Is there a gap in a chain of 3 species with biased exchange?

Each site of an infinite chain has the states |0⟩, |1⟩, |2⟩, and H = Σhᵢ, where hᵢ acts on 2 consecutive sites as 2P₁ + P₂ + 3P₃ + (1/4)P₄, with orthogonal projectors on
P₁: 2|01⟩ − 3|10⟩
P₂: |02⟩ − 2|20⟩
P₃: |12⟩ − 2|21⟩
P₄: |11⟩
Bound Δ, the infimum of the positive spectrum over all finite defects and domain walls between zero-energy states.

All bounds are rounded outwards (lower ones down, upper ones up). The percentage width comes from the printed bounds.

The moves conserve the counts N(1) and N(2). Up to period 3, the repeating patterns on which no term acts are 0 and 2.

Upper bounds. H maps a finite defect in such patterns only to other shapes and positions of it, and any positive level among these is at least Δ (z is the Bloch phase per step, tried at ±1). A search of hundreds of defects for low levels gave these examples:
- …222 1 222… only hops, in steps of 1. On it 5H = 15 − 6z − 6z⁻¹. At z = 1 this is 3/5.
- …000 2 000… only hops, in steps of 1. On it 5H = 5 − 2z − 2z⁻¹. At z = 1 this is 1/5.
- …000 1 000… only hops, in steps of 1. On it 13H = 26 − 12z − 12z⁻¹. At z = 1 this is 2/13.

On 3 sites, h₁+h₂ splits the strings on which it acts into connected classes:
001 010 100: [[8,−12,0], [−12,26,−12], [0,−12,18]]/13, eigenvalues 0, 14/13, 38/13
002 020 200 (and 1 more with this spectrum): [[1,−2,0], [−2,5,−2], [0,−2,4]]/5, eigenvalues 0, 3/5, 7/5
011 101 110: [[45,−48,0], [−48,104,−48], [0,−48,85]]/52, characteristic polynomial 2704x³ − 12168x² + 12737x − 1890, eigenvalues 0.177, 1.31, 3.01
012 021 102 120 201 210: [[79,−78,−60,0,0,0], [−78,169,0,0,−26,0], [−60,0,103,−26,0,0], [0,0,−26,91,0,−78], [0,−26,0,0,92,−60], [0,0,0,−78,−60,246]]/65, eigenvalues 0, 0.708, 1.21, 2.09, 3.45, …
111: 1/2
112 121 211: [[17,−24,0], [−24,60,−24], [0,−24,53]]/20, characteristic polynomial 400x³ − 2600x² + 3949x − 687, eigenvalues 0.199, 2.01, 4.29
122 212 221: [[3,−6,0], [−6,15,−6], [0,−6,12]]/5, eigenvalues 0, 9/5, 21/5

A short certificate, checked exactly, is M = {h₁,h₂} + ΣᵢΣ_P aᵢ(P) g(P) Pᵢ ≥ 0, where h = Σg(P) P:
projector | g | a₁, a₂ | g − Σa
P₁ | 2 | 1.2, 0.73 | 0.07
P₂ | 1 | 0.5, 0.43 | 0.07
P₃ | 3 | 0.65, 2.28 | 0.07
P₄ | 1/4 | 0.06, 0.12 | 0.07
The anticommutators have total weight 1 at distance 1, as in H², and farther terms commute and have products ≥ 0. So the translates of M add up to at most H² − 0.07H, and Δ ≥ 0.07.

Lower bounds. Let εₘ be the least nonzero level of m consecutive terms with open ends. Terms more than 1 apart commute, so their products are ≥ 0, and ‖h‖ ≤ 3. Squaring the block and adding its translates, as Knabe did, then gives Δ ≥ (mεₘ − 3)/(m − 1), which no length below makes positive. More flexibly, a semidefinite program makes Σᵢⱼhᵢhⱼ/(m − |i − j|) − γΣhᵢ/m + Y⊗1 − 1⊗Y ≥ 0 on the block, where Y acts on the excited states of m − 1 terms, within each class of strings that they connect. Over all translates Y cancels and only distant products are missing, so H² ≥ γH and Δ ≥ γ.
m | largest matrix | εₘ ≥ | in the class of | unknowns in Y | γ | seconds
2 | 6 | 0.1772 | 011 | 4 | 0.0808 | 0.03
3 | 12 | 0.1467 | 0112 | 40 | 0.0888 | 0.07
4 | 30 | 0.1240 | 00112 | 312 | 0.0917 | 0.2
5 | 90 | 0.1130 | 000112 | 2336 | 0.0929 | 3
6 | 210 | 0.1072 | 0000112 | – | not run | 0.1

What mattered at m = 4. Each version of that inequality is limited by a worst block state (uncertified), whose products at distance 0, 1, … add up to about the best γ, in units of its energy. With Y = 0 it has 8, 23, 31, 38% of its energy on successive terms, whereas Y forces equal shares.
version | % of its energy in the leading parts of h | products by distance | γ
Y = 0 | P₄: 62, P₁: 38 | 0.914, −0.944, 0.001, 0.0001 | none
no products beyond distance 1 | P₄: 83, P₁: 15, P₃: 2, the rest: <1 | 0.5802, −0.4953 | 0.0848
full | P₄: 82, P₁: 16, P₃: 2, the rest: <1 | 0.5771, −0.4883, 0.0027, 0.0004 | 0.0917

So 0.0929 ≤ Δ ≤ 2/13, a width of 40% of the upper bound.